Two qubits, and two modes with transverse coupling

With Pauli matrices X, Y, Z and untruncated oscillators a and b, in units of a's quantum,
H = 0.25(Z₁ + Z₂) + a†a + b†b + 0.3(X₁ + X₂)(a + a†) + 0.6X₁(b + b†).
Bound the ground energy E from below, by sums of squares and by constraints on the ground state's moments.

Bounds are rounded outwards (lower ones down, upper ones up). Gaps and percentages come from the printed numbers, unless stated otherwise.

H is real and commutes with Z₁Z₂(−1)^(a†a + b†b). A Ritz state with up to 10 quanta gives E ≤ −0.93299051, which is S ≈ 0.433 below the uncoupled level at −0.500. Dropping the squares A†A with A = 0.3(X₁ + X₂) + a and A†A with A = 0.6X₁ + b leaves −0.54 + 0.25(Z₁ + Z₂) − 0.18X₁X₂, so E ≥ −1.0715, a gap of 0.32 S.

Any other squares A†A may be dropped too, if what remains acts on the qubits alone. Letting A combine a, a†, b, b† and qubit operators of the same symmetry gives −0.9588, closing 81% of that gap. Further terms in A, the best pair first, with the runners-up in brackets:
Z₁b and Z₁b†: −0.9427, 93% closed (in their place, the pair with Z₁Z₂b would reach about −0.9438 and that with Y₁Y₂b −0.9505).
X₁X₂a and X₁X₂a†: −0.9396, 95% closed (in their place, the pair with X₁X₂b would reach about −0.9400 and that with Z₁Z₂a −0.9406).
X₁X₂b and X₁X₂b†: −0.9379, 96% closed (in their place, the pair with iY₁X₂b would reach about −0.9382 and that with Y₁Y₂a −0.9387).
iX₁Y₂b and iX₁Y₂b†: −0.9365, 97% closed (in their place, the pair with Y₁Y₂a would reach about −0.9368 and that with Y₁Y₂b −0.9369).
Z₁a and Z₁a†: −0.9356, 98% closed (in their place, the pair with iY₁X₂a would reach about −0.9357 and that with iX₁Y₂a −0.9359).

Pruned and rounded, such a certificate is H = R + Σ Qᵢⱼvᵢ†vⱼ, with Q positive semidefinite and given by its lower triangle:
v = (X₁, iY₁, X₂, iY₂, a, a†, b, Z₁b, Z₁b†),
Q = [0.195; −0.125, 0.395; 0, 0.013, 0.218; 0.032, 0, −0.125, 0.101; 0.285, −0.027, 0.267, −0.037, 0.974; 0.015, −0.027, 0.033, −0.037, 0, 0.026; 0, 0, 0, 0, 0, 0, 0.001; −0.051, 0.551, −0.013, 0.003, 0.02, 0.002, 0, 0.967; −0.051, 0.049, 0.013, 0.003, −0.002, −0.02, 0, 0, 0.032].
Expanding reproduces H's terms with oscillators, for example:
X₁a: 0.285 + 0.015 = 0.3
X₂a: 0.267 + 0.033 = 0.3
X₁b: 0.551 + 0.049 = 0.6
a†a: 0.974 + 0.026 = 1
b†b: 0.001 + 0.967 + 0.032 = 1
iY₁a: 0.027 − 0.027 = 0
iY₂a: 0.037 − 0.037 = 0
iY₁b: 0.051 − 0.051 = 0
Z₁X₂b: −0.013 + 0.013 = 0
iZ₁Y₂b: −0.003 + 0.003 = 0
What remains is R = −0.967, so E ≥ −0.967. This short version closes 75% of the first gap.

Allowing every A that is linear in the oscillators is the same as minimizing ⟨H⟩ over moments of degree 2 with all ⟨A†A⟩ ≥ 0, and gives −0.9349. An eigenstate also has ⟨[H, O]⟩ = 0, which that optimum violates. Of the most violated cases, these four gain most, with shares from unrounded bounds:
[H, X₁X₂b²] = −1.2X₂b − 2X₁X₂b² + 0.5i(X₁Y₂b² + Y₁X₂b²) has the mean 0.047. Imposed alone, it closes 15% of what is left.
[H, X₁Z₂b] = −0.6Z₂ − X₁Z₂b + 0.5iY₁Z₂b − 0.6i(X₁Y₂ab + X₁Y₂a†b) has the mean −0.021. Imposed alone, it closes 12% of what is left.
[H, iY₂b] = −0.6iX₁Y₂ + 0.5X₂b − iY₂b − 0.6(Z₂ab + Z₂a†b) has the mean 0.024. Imposed alone, it closes 9.3% of what is left.
[H, X₂b] = −0.6X₁X₂ − X₂b + 0.5iY₂b has the mean −0.015. Imposed alone, it closes 8.7% of what is left.
A ground state has ⟨O†[H, O]⟩ ≥ 0 as well, since O cannot lower its energy. The cases that limit the fourth moments are
O = a²: ⟨0.6(X₁a†²a + X₂a†²a) + 2a†²a²⟩ ≤ 0.
O = ab: ⟨0.6X₁a†b†a + 0.3(X₁a†b†b + X₂a†b†b) + 2a†b†ab⟩ ≤ 0.
O = b²: ⟨1.2X₁b†²b + 2b†²b²⟩ ≤ 0.

In the table O runs over the products whose commutator fits the degree, and ⟨Oᵢ†[H, Oⱼ]⟩ is a positive matrix.
constraints | moments | lower bound | gap/S | time
degree 2: squares | 65 | −0.9349 | 0.0044 | 10 ms
and [H, O] | 65 | −0.93384 | 0.0020 | 10 ms
and O†[H, O] | 65 | −0.93367 | 0.0016 | 30 ms
degree 4: squares alone | 291 | −0.9349 | 0.0044 | 0.2 s
and O†[H, O] for O = a², ab, b² | 291 | −0.933017 | 6.1e-5 | 0.1 s
and [H, O] | 291 | −0.9330005 | 2.3e-5 | 0.2 s
and O†[H, O] | 291 | −0.93299066* | 3.5e-7 | 0.7 s
*Proved, but the solver was too inaccurate to tell whether these constraints give more.
Squares of degree 4 alone gain nothing, as their quartic terms cannot cancel. The solver's residuals are bounded with the ground state's ‖aᵏψ‖ ≤ 0.6ᵏ and ‖bᵏψ‖ ≤ 0.6ᵏ, which follow from taking those powers for O. Maximizing ⟨H⟩ under the last row's constraints gives E ≤ −0.9329905 with no trial state.

With ⟨H⟩ held below the Ritz bound, the sixth row encloses these moments of the equal mixture of ground states:
moment | first row's optimum (uncertified) | proved
⟨Z₁⟩ | −0.547 | [−0.5457, −0.5455]
⟨Z₂⟩ | −0.811 | [−0.8071, −0.8070]
⟨X₁a⟩ | −0.379 | [−0.3806, −0.3805]
⟨X₂a⟩ | −0.352 | [−0.3543, −0.3541]
⟨X₁b⟩ | −0.506 | [−0.4969, −0.4968]
⟨a²⟩ | 0.219 | [0.2204, 0.2205]
⟨a†a⟩ | 0.188 | [0.1887, 0.1888]
⟨b†b⟩ | 0.263 | [0.2535, 0.2536]